Contact forces on a line: energy bounds for AAAABB with masses 1 : 2

Particles on a continuous line, at zero total momentum, have H = Σpᵢ²/2mᵢ − Σgᵢⱼ δ(xᵢ − xⱼ), with ħ = 1, masses m_A = 1 and m_B = 2, and couplings g_AA = 1, g_AB = 3 and g_BB = 0. Like particles are bosons. Bound the bottom E of the spectrum of AAAABB, and test its stability.

Bounds given as decimals are rounded outwards (lower ones down, upper ones up), and decimal values of ε down. Percentages come from the printed numbers.

Pairs. If the kinetic energy is shared out as Σaᵢⱼpᵢⱼ², with pᵢⱼ conjugate to xᵢ − xⱼ, each attractive pair contributes at least −g²/4a. With μ the reduced mass, the naive a = 1/(10μ) drops the pairs' overall motion, and Hall and Post's a = (mᵢ + mⱼ)/(2μΣm) does not. Their optimized version also mixes spectators' momenta into each pᵢⱼ (particles are numbered alphabetically). Percentages are gaps to the best upper bound, relative to its size.
The attractive pairs AA and AB get a = (1/5, 3/20) and E ≥ 6 × (−5/4) + 8 × (−15) = −255/2 (173%), or a = (1/4, 9/32) and E ≥ 6 × (−1) + 8 × (−8) = −70 (50%). With p₁₂ = (p₁ − p₂)/2 and p₁₅ = (p₁ − p₅)/2 − (21/116)(p₂ + p₃ + p₄) − (11/116)p₆, the shares can be a = (0.14718, 0.38034), rounded down, and E ≥ −57.52 (23%).

Orderings. Cut space into the orderings of the particles, and split each contact's g into shares y and y′ for the two orderings that meet there. In one ordering, give the particles numbers u that step up by y from left to right. Completing the squares |∂ᵢΨ + 2mᵢuᵢΨ|², with Σmu shifted to 0, absorbs those shares and leaves the energy ε = −2[Σmu² − (Σmu)²/Σm], so E ≥ min ε. One choice is y = g/2. Another is Barta's, 2mᵢuᵢ = −∂ᵢ ln ψ for ψ = exp(−Σκᵢⱼ|xᵢ − xⱼ|) with κ = μg, and then ε is ψ's local energy. Mirror images are counted together.
Here κ = 1/2 (AA), 2 (AB) and 0 (BB).
ordering | ε for y = g/2 | 2mu from ψ | its ε
AAAABB | −91/4 | −11/2, −9/2, −7/2, −5/2, 8, 8 | −133/2
AAABAB | −1039/16 | −11/2, −9/2, −7/2, 4, 3/2, 8 | −105/2
AAABBA | −391/16 | −11/2, −9/2, −7/2, 4, 4, 11/2 | −109/2
AABAAB | −247/4 | −11/2, −9/2, 0, 1/2, 3/2, 8 | −85/2
AABABA | −1207/16 | −11/2, −9/2, 0, 1/2, 4, 11/2 | −89/2
AABBAA | −25 | −11/2, −9/2, 0, 0, 9/2, 11/2 | −101/2
ABAAAB | −871/16 | −11/2, −4, −1/2, 1/2, 3/2, 8 | −73/2
ABAABA | −67 | −11/2, −4, −1/2, 1/2, 4, 11/2 | −77/2
BAAAAB | −43 | −8, −3/2, −1/2, 1/2, 3/2, 8 | −69/2
Halving is limited by AABABA, where u = (0, 1/2, 2, 7/2, 5, 13/2) and E ≥ −2[451/4 − (49/2)²/8] = −1207/16 (62%). Barta's choice is limited by AAAABB, and gives E ≥ −133/2 (43%).

Best shares. Maximizing min ε, with y + y′ ≥ g at each contact, is a convex problem, whose solution is rounded here. The last column compares its multipliers with the orderings' probabilities in the best one-term trial state, each rounded so that they add up to 1.
ordering | y | ε | probability
AAAABB | 0.5, 0.5, 0.5, 2.581, 0 | −46.89 | 0.086 / 0.069
AAABAB | 0.5, 0.5, 2.123, 0.419, 1.094 | −46.90 | 0.113 / 0.104
AAABBA | 0.5, 0.5, 2.388, 0, 1.906 | −46.90 | 0.169 / 0.163
AABAAB | 0.5, 1.738, 0.877, 0.5, 1.308 | −46.90 | 0.121 / 0.122
AABABA | 0.5, 1.928, 0.612, 0.842, 1.692 | −46.90 | 0.188 / 0.192
AABBAA | 0.5, 2.158, 0, 2.158, 0.5 | −46.89 | 0.102 / 0.098
ABAAAB | 1.394, 1.262, 0.5, 0.5, 1.465 | −46.90 | 0.105 / 0.120
ABAABA | 1.535, 1.072, 0.5, 1.072, 1.535 | −46.89 | 0.085 / 0.094
BAAAAB | 1.606, 0.5, 0.5, 0.5, 1.606 | −46.91 | 0.031 / 0.038
So E ≥ −46.91, and with six decimals in y, E ≥ −46.90 (0.58%, 0.1 s).

Upper bounds. The state exp(−Σ c × gap between neighbours) is continuous if each rate c depends only on the two groups that the gap separates, and an ordering then has weight Π1/c, as does its mirror image.
Barta's ψ has c = 11/2 (A|AAABB), 8 (B|AAAAB), 10 (AA|AABB), 19/2 (AB|AAAB), 16 (BB|AAAA), 27/2 (AAA|ABB) and 10 (AAB|AAB), and the weighted mean of its ε gives E ≤ −46.06. Rates (5.4, 8.5, 9.8, 10, 15, 13, 11) give −46.39, and a sum of six such terms gives −46.63 (3.1 s).

Result. The same method bounds the fragments, whose energies are the break-up thresholds. For the whole cluster, −46.90 ≤ E ≤ −46.63. The thresholds obey E(AAABB) ≥ −30.37, E(AAAAB) ≥ −21.34, E(AABB) + E(AA) ≥ −17.31 and E(AAAB) + E(AB) ≥ −16.43, and the rest are no lower than the last, so AAAABB is stable by at least 16.